Casimir inequalities for a spin-½ Heisenberg strip with five sites, two squares and one pendant spin per cell

Each cell n ∈ ℤ has spins aₙ, bₙ, cₙ, dₙ and fₙ of length ½ (ħ = 1), and

H = Σₙ [aₙ·bₙ + aₙ·cₙ + cₙ·aₙ₊₁ + bₙ·dₙ + dₙ·bₙ₊₁ + cₙ·dₙ + dₙ·fₙ].

Bound the ground-state energy per cell, e, in exact rationals by adding angular momenta.

Bounds and percentage ranges are rounded outwards (lower ends down, upper ends up), but a fraction's decimal after ≈ is rounded to the nearest. The gap and percentages come from the printed bounds.

Averaged over n, let x = ⟨aₙ·bₙ⟩, y = ⟨aₙ·cₙ + cₙ·aₙ₊₁⟩/2, z = ⟨bₙ·dₙ + dₙ·bₙ₊₁⟩/2, u = ⟨cₙ·dₙ⟩ and v = ⟨dₙ·fₙ⟩, so that e = x + 2y + 2z + u + v. A block here is two groups of spins, with one coupling inside each and one between them. The pairs in a group of total length A add up to [A(A + 1) − Σs(s + 1)]/2, and groups of lengths A ≥ B have a scalar product in [−B(A + 1), AB]. A block's lowest level, averaged over its images under the lattice's symmetries, is a linear inequality on the means, and a linear program combines these.

Single bonds give x ≥ −3/4, y ≥ −3/4, z ≥ −3/4, u ≥ −3/4 and v ≥ −3/4, so e ≥ −3/4 − 3/2 − 3/2 − 3/4 − 3/4 = −21/4 = −5.25.

Blocks of three spins:
- a₁·(b₁ + c₁) ≥ −½×(1 + 1), so x + y ≥ −1 (the last optimum had −3/2).
- c₁·(a₁ + a₂) ≥ −½×(1 + 1), so y ≥ −1/2 (was −3/4).
- d₁·(b₁ + c₁) ≥ −½×(1 + 1), so z + u ≥ −1 (was −3/2).
- d₁·(b₁ + f₁) ≥ −½×(1 + 1), so z + v ≥ −1 (was −3/2).
Then e = (x + y) + y + (z + u) + (z + v) ≥ −1 − 1/2 − 1 − 1 = −7/2 = −3.5. An optimal point is x = −1/2, y = −1/2, z = −1/2, u = −1/2, v = −1/2.

Blocks of four spins:
- a₂·(c₁ + b₂ + c₂) ≥ −½×(3/2 + 1), so x + 2y ≥ −5/4 (was −3/2).
- b₂·(d₁ + a₂ + d₂) ≥ −½×(3/2 + 1), so x + 2z ≥ −5/4 (was −3/2).
- c₁·(a₁ + d₁ + a₂) ≥ −½×(3/2 + 1), so 2y + u ≥ −5/4 (was −3/2).
- d₁·(b₁ + c₁ + f₁) ≥ −½×(3/2 + 1), so z + u + v ≥ −5/4 (was −3/2).
- d₁·(b₁ + f₁ + b₂) ≥ −½×(3/2 + 1), so 2z + v ≥ −5/4 (was −3/2).
Then e = (2/3)(x + 2y) + (1/3)(x + 2z) + (1/3)(2y + u) + (2/3)(z + u + v) + (1/3)(2z + v) ≥ −5/6 − 5/12 − 5/12 − 5/6 − 5/12 = −35/12 ≈ −2.9167. An optimal point is x = −5/12, y = −5/12, z = −5/12, u = −5/12, v = −5/12.

Blocks of five spins:
- d₁·(b₁ + c₁ + f₁ + b₂) ≥ −½×(2 + 1), so 2z + u + v ≥ −3/2 (was −5/3).
Then e = (x + 2y) + (2z + u + v) ≥ −5/4 − 3/2 = −11/4 = −2.75. An optimal point is x = −3/4, y = −1/4, z = −1/4, u = −3/4, v = −1/4. Such blocks of six gain nothing in x, y, z, u and v alone.

All two-group blocks of up to six among seven consecutive spins (ordered a₁, b₁, c₁, d₁, f₁, a₂, …), with 21 unknowns, stay at −11/4.

From above, take products of blocks in which two groups at full length are coupled to their least total spin. The projection theorem gives the moments, and a bond between blocks has their product. Periods of 1 and 2 cells were searched.
- Single spins, repeated every cell: point a₁, d₁ up and b₁, c₁, f₁ down. Then x = −1/4, y = −1/4, z = −1/4, u = −1/4 and v = −1/4, so e ≤ −7/4 = −1.75.
- Pairs: nothing lower was found.
- Up to five spins, repeated every cell: couple b₁ + c₁ + f₁ (spin 3/2) with a₁ + d₁ (spin 1) to total spin ½, pointing up, so that, for example, ⟨a₁·b₁⟩ = −5/12, ⟨bᶻ₁⟩ = 5/18 and ⟨aᶻ₁⟩ = −1/6. Then x = −5/12, y = (−5/12 − 5/108)/2 = −25/108, z = (−5/12 − 5/108)/2 = −25/108, u = −5/12 and v = −5/12, so e ≤ −235/108 ≈ −2.1759.

Numerically, locally translation-invariant density matrices on 11 spins certify e ≥ −2.598 (0.9 s for the best cluster tried), and a matrix-product state of bond dimension 32 certifies e ≤ −2.562 (0.9 s). The gap between the rational bounds −11/4 and −235/108 is 0.574, about 22% of |e| ≈ 2.562. By the numerical bounds, the rational lower bound's own error is 26 to 33% of that gap.

The matrix-product state has x = −0.429, y = −0.363, z = −0.314, u = −0.349 and v = −0.431 (uncertified). Its excess over −11/4 is the sum of each inequality's slack times its multiplier:

inequality | slack | multiplier | product
x + 2y ≥ −5/4 | 0.095 | 1 | 0.095
2z + u + v ≥ −3/2 | 0.092 | 1 | 0.092

These products, from the rounded means, add up to 0.187.

With coupling J on the v bonds, e = x + 2y + 2z + u + Jv. The inequalities above give:

J | optimal x, y, z, u, v | e ≥
0 to 1 | −3/4, −1/4, −1/4, −3/4, −1/4 | −5/2 − (1/4)J
1 to 4 | −3/4, −1/4, −1/4, −1/4, −3/4 | −2 − (3/4)J